Ground-state conditions on ⟨Z⟩ for the mixed-field Ising antiferromagnet on the bilayer square-octagon lattice, J = (1, 1, 1), g = 3, h = 3

Spins 1/2 with Pauli matrices X, Y, Z sit on the infinite bilayer square-octagon lattice. Its 2D cell has eight sites (A1 to A8), and A3(0,−1) is A3 shifted by (0,−1) cells. Each cell's 16 bonds form three symmetry classes:
class 1, J₁ = 1: A1–A2, A1–A4, A2–A3, A3–A4, A5–A6, A5–A7, A6–A8, A7–A8 (in a layer, making squares)
class 2, J₂ = 1: A1–A3(0,−1), A2–A4(−1,0), A5–A8(0,1), A6–A7(1,0) (in a layer, making dimers)
class 3, J₃ = 1: A1–A8, A2–A7, A3–A5, A4–A6 (rungs, making dimers)
H = Σ J ZᵢZⱼ − h Σ Xᵢ − g Σ Zᵢ counts each bond once, with g = 3 and h = 3. Bound m, the mean of ⟨Z⟩ over the sites, from both sides, for every periodic state that has the least energy per site, e.

Bounds and ranges are rounded outwards (lower ends down, upper ends up). Widths and percentages come from the printed numbers.

Let z₁, z₂, z₃ be the means of ⟨ZZ⟩ over each class, x that of ⟨X⟩ over the sites and m that of ⟨Z⟩ over the sites. Then e = z₁ + 0.5 z₂ + 0.5 z₃ − 3x − 3m. A ground state is stationary, ⟨[H, O]⟩ = 0 for any local O. It is also stable, ⟨P†[H, P]⟩ ≥ 0, as no local operator P can lower its energy (Bratteli–Kishimoto–Robinson). Both conditions are linear in the state, so they survive averaging over symmetries.

Call A1 site 0 and its neighbours A2, A4, A3(0,−1), A8 sites 1 to 4. Then
  [H, Z₀]/2i = 3Y₀
  [H, Y₀]/2i = 3X₀ − 3Z₀ − X₀Z₁ − X₀Z₂ − X₀Z₃ − X₀Z₄
For P = aZ₀ + ibY₀, stability reads a²(3x) + 2ab(3) + b²(3m + 3x − 2z₁ − z₂ − z₃) ≥ 0 for all real a and b. In particular a = ±b gives 6x + 3m − 2z₁ − z₂ − z₃ + 6 ≥ 0 and 6x + 3m − 2z₁ − z₂ − z₃ − 6 ≥ 0.
Stationarity of Y₀Z₁, with equivalent strings merged, is
  −x + 3⟨X₀Z₁⟩ + 3⟨Y₀Y₁⟩ − 3z₁ − ⟨X₀Z₁Z₂⟩ − ⟨X₀Z₁Z₃⟩ − ⟨X₀Z₁Z₄⟩ = 0.

Any state bounds e from above. These repeat a unit along the given cell vectors, perhaps with commuting or disjoint gates on top, so that interval arithmetic can evaluate them on the infinite lattice.
optimized unit | repeated by | e ≤
eight unentangled spins | (1,0) (0,1) | −3.6300
eight spins with 16 commuting gates exp(−iθSᶻSᶻ), one a bond, in local axes | (1,0) (0,1) | −3.7280
one 16-site cluster | (1,0) (0,2) | −3.7183
one 16-site cluster joined by three 4-site gates | (1,0) (0,2) | −3.7388

The matrix ⟨P†Q⟩ over any list of operators is positive semidefinite in every state. A ground state averaged over symmetries keeps its energy, so entries can be equated under translations and 16 point operations, and many vanish or coincide by spin symmetries and time reversal. Optimizing over the remaining entries, or moments, is a semidefinite program, whose dual certificate is verified in interval arithmetic. The list is centred on A1, with 1 included, and reach is the sum of an operator's sites' distances from the centre, in bonds. This positivity uses X, Y, Z to reach 2 (39); H's own bond strings to reach 1 (4); other Pauli strings on bonds to reach 1 (32); products of spins two steps apart to reach 2 (126). Stability uses X, Y, Z to reach 1 (15); bond strings to reach 1 (36). The equations come from those short products O of two listed operators whose commutator needs no new moment. Each row minimizes and maximizes m, and also e where no trial energy is assumed.
row | constraints | moments | equations | m | width, of the possible 2 | e | seconds for m
1 | positivity, and e at most the unentangled state's | 1409 | 0 | 0.189 to 0.540 | 18% | ≥ −3.7460 | 4
2 | positivity, and e at most the best trial state's | 1409 | 0 | 0.322 to 0.410 | 4.4% | ≥ −3.7460 | 4
3 | positivity and stationarity, with no trial state | 1409 | 75 | −0.910 to 0.420 | 67% | −3.7459 to 5.6324 | 3
4 | row 3, and stability for P on one site | 1409 | 75 | 0.328 to 0.382 | 2.7% | −3.7459 to −3.6293 | 6
5 | row 3, and stability for sums of one-site operators | 1409 | 75 | 0.349 to 0.378 | 1.5% | −3.7459 to −3.7125 | 7
6 | row 5, with bond strings in those sums | 1409 | 75 | 0.364 to 0.377 | 0.65% | −3.7459 to −3.7351 | 8
7 | row 6 without stationarity | 1409 | 0 | 0.360 to 0.378 | 0.90% | −3.7460 to −3.7347 | 7
8 | row 6, and e at most the best trial state's | 1409 | 75 | 0.364 to 0.375 | 0.55% | ≥ −3.7459 | 8
9 | row 8 with longer lists | 2664 | 275 | 0.367 to 0.375 | 0.40% | ≥ −3.7437 | 58

Row 9 takes H's own bond strings to reach 3 (16); three-spin products to reach 2 (162) for positivity and X, Y, Z to reach 2 (39) for stability. The trial energy alone (row 2) leaves a window of 0.088, stability and stationarity alone (row 6) leave 0.013, and together (row 8) they leave 0.011. With no wavefunction at all, the conditions prove e ≤ −3.7351, which beats the unentangled state but not the best one.

The rows' certificates aren't printed. Row 9 gives the best lower bound on e, and a trial state the best upper one. So −3.7437 ≤ e ≤ −3.7388, which is 0.1088 to 0.1137 below the unentangled state's −3.6300. Diagonalizing 16 sites with periods (1,1) (1,−1) gives an uncertified −3.7443, which the lower bound rules out for the infinite lattice.
The result is 0.367 ≤ m ≤ 0.375, from row 9. The unentangled state has 0.411, which is ruled out, and the best trial state has 0.374. Row 8 also bounds other symmetry-averaged means:
mean | proved range
z₁ | −0.008 to 0.027
z₂ | −0.007 to 0.033
z₃ | −0.010 to 0.024
ZZ on A1–A3 (2 steps apart) | 0.170 to 0.217
ZZ on A1–A6 (2 steps apart) | 0.176 to 0.214
ZZ on A1–A5 (3 steps apart) | 0.045 to 0.157

At other fields, row 6 needs no trial state to give:
h | m | e | width of e's range, relative to its lower end
1 | 0.153 to 0.460 | −2.2589 to −2.0154 | 11%
2 | 0.326 to 0.417 | −2.9037 to −2.8556 | 1.7%
4 | 0.337 to 0.341 | −4.6454 to −4.6413 | 0.088%
5 | 0.307 to 0.309 | −5.5708 to −5.5688 | 0.036%
7 | 0.258 to 0.259 | −7.4647 to −7.4640 | 0.0094%